Bounds on the magnetization curve of the spin-3/2 Heisenberg antiferromagnet on the kagome lattice with centred hexagons, J = (1, 1/2)

Spins 3/2 sit on the infinite kagome lattice with centred hexagons. Its 2D cell has four sites (A1 to A3, B), and A2(0,1) is A2 shifted by (0,1) cells. Each cell's twelve bonds form two symmetry classes:
class 1, J₁ = 1: A1–A2, A1–A2(0,1), A1–A3, A1–A3(−1,1), A2–A3, A2–A3(−1,0) (making a connected net)
class 2, J₂ = 1/2: A1–B, A1–B(−1,0), A2–B(−1,0), A2–B(0,−1), A3–B, A3–B(0,−1) (spokes, making a connected net)
H = Σ J Sᵢ·Sⱼ − h Σ Sᶻᵢ counts each bond once, with ħ = 1. Bound the ground-state energy per site e at every h ≥ 0, and the field h* at which all spins become polarized.

Decimal bounds and ranges are rounded outwards (lower ends down, upper ends up). Gaps and the trial energy's size come from the rounded bounds.

Let c₁, c₂ be the mean of ⟨S·S⟩ over each class, and m that of ⟨Sᶻ⟩, which by site letter is m = (3/4)m(A) + (1/4)m(B). Then e = (3/2)c₁ + (3/4)c₂ − hm. A piece with total spin T has Tᶻ ≤ T, so any rising line under its levels, plotted against T, is an operator inequality in Tᶻ. Averaged over the piece's symmetry copies, it holds for these means in any state. S₁, S₂, … are a piece's spins as listed, and a sum of spins shares its letter with its quantum number.

The bond A1–A2 has levels −15/4, −11/4, −3/4, 9/4 at T = 0, 1, 2, 3, so c₁ ≥ max[−15/4, 2m(A) − 15/4, 4m(A) − 19/4, 6m(A) − 27/4].
The bond A1–B likewise gives c₂ ≥ max[−15/4, m(A) + m(B) − 15/4, 2m(A) + 2m(B) − 19/4, 3m(A) + 3m(B) − 27/4].
(a) On the triangle {A1, A2, A3}, T = S₁+S₂+S₃ gives S₁·S₂ + S₁·S₃ + S₂·S₃ = (1/2)T(T+1) − 45/8. Its lowest level for each T is −21/4, −15/4, −5/4, 9/4, 27/4 at T = 1/2, 3/2, 5/2, 7/2, 9/2, and Tᶻ averages to 3m(A). So
  3c₁ ≥ max[−21/4, (9/2)m(A) − 6, (15/2)m(A) − 15/2, (21/2)m(A) − 10, (27/2)m(A) − 27/2].
(b) The triangle {A1, A3, B} has the levels of (a), and Tᶻ averages to 2m(A) + m(B). So
  c₁ + 2c₂ ≥ max[−21/4, 3m(A) + (3/2)m(B) − 6, 5m(A) + (5/2)m(B) − 15/2, 7m(A) + (7/2)m(B) − 10, 9m(A) + (9/2)m(B) − 27/2].

Minimizing e under these, with c₁ ≤ 9/4, c₂ ≤ 9/4, |m(A)| ≤ 3/2 and |m(B)| ≤ 3/2, gives a broken line:
h | optimal c₁, c₂ | optimal m(A), m(B) | e ≥
0 to 9/4 | −7/4, −7/4 | 1/6, 1/6 | −63/16 − (1/6)h
9/4 to 15/4 | −7/4, −1 | 1/6, 7/6 | −27/8 − (5/12)h
15/4 to 19/4 | −7/4, −7/12 | 1/6, 3/2 | −49/16 − (1/2)h
19/4 to 29/4 | −5/4, 0 | 1/2, 3/2 | −15/8 − (3/4)h
29/4 to 35/4 | −5/12, 3/4 | 5/6, 3/2 | −1/16 − h
35/4 to 39/4 | 1/6, 25/24 | 1, 3/2 | 33/32 − (9/8)h
39/4 to 45/4 | 3/4, 3/2 | 7/6, 3/2 | 9/4 − (5/4)h
above 45/4 | 9/4, 9/4 | 3/2, 3/2 | 81/16 − (3/2)h
As e is concave in h, and its slope is at least −3/2, only the corners need proof, each by a positive combination of the inequalities. For example:
  h = 0: e = (9/8)c₁ + (3/8)(c₁ + 2c₂) ≥ −63/32 − 63/32 = −63/16
  h = 29/4: e = (1/2)(−m(B)) + (9/16)(2c₁ − 5m(A)) + (3/16)(2c₁ + 4c₂ − 14m(A) − 7m(B)) ≥ −3/4 − 45/16 − 15/4 = −117/16
  h = 45/4: e = (9/8)(−m(B)) + (9/16)(2c₁ − 9m(A)) + (3/16)(2c₁ + 4c₂ − 18m(A) − 9m(B)) ≥ −27/16 − 81/16 − 81/16 = −189/16

Trial states give upper bounds. In the cone state the spins have azimuth 0° at A1, 120° at A2, 240° at A3, 120° at B, advancing by 240° and 120° per cell along the axes, and one polar angle θ. So e ≤ −(81/32) sin²θ + (81/16) cos²θ − (3/2)h cos θ, which is least at cos θ = (8/81)h, up to 1.
State 1 has all spins up: c₁ = 9/4, c₂ = 9/4 and m = 3/2, so e ≤ 81/16 − (3/2)h.

The pieces are added one at a time below. Gaps are relative to 2.531, the size of the trial energy at h = 0. The last column is what the inequalities allow once e is at most the trial energy, before that is rounded.
h | e ≥ from bonds | with (a) | with (b) | e ≤ | gap | m over its saturated value
0 | −8.438 | −5.438 | −3.938 | −2.531 (cone) | 56% | ≤ 0.41
2 | −8.438 | −5.605 | −4.271 | −2.827 (cone) | 57% | ≤ 0.57
4 | −8.688 | −6.021 | −5.063 | −3.716 (cone) | 53% | ≤ 0.72
6 | −9.188 | −6.938 | −6.375 | −5.197 (cone) | 47% | 0.15 to 0.84
8 | −10.688 | −8.521 | −8.063 | −7.271 (cone) | 31% | 0.37 to 0.94
10 | −12.188 | −10.438 | −10.250 | −9.938 (cone) | 12% | 0.63 to 1.00

Above h = 45/4 the lower bound equals the polarized state's energy, so h* ≤ 45/4. The cone is lower than that state up to h = 81/8. Small tilts εu, with u = 1, −1, 0, 0 on A1, A2, A3, B, do better. As Σ(uᵢ − uⱼ)² is 12 and 4 by class, they change a cell's energy by ε²/2 times hΣSᵢuᵢ² − ΣJSᵢSⱼ(uᵢ − uⱼ)² = 3h − 63/2, which is negative for h < 21/2. So 10.500 ≤ h* ≤ 11.250.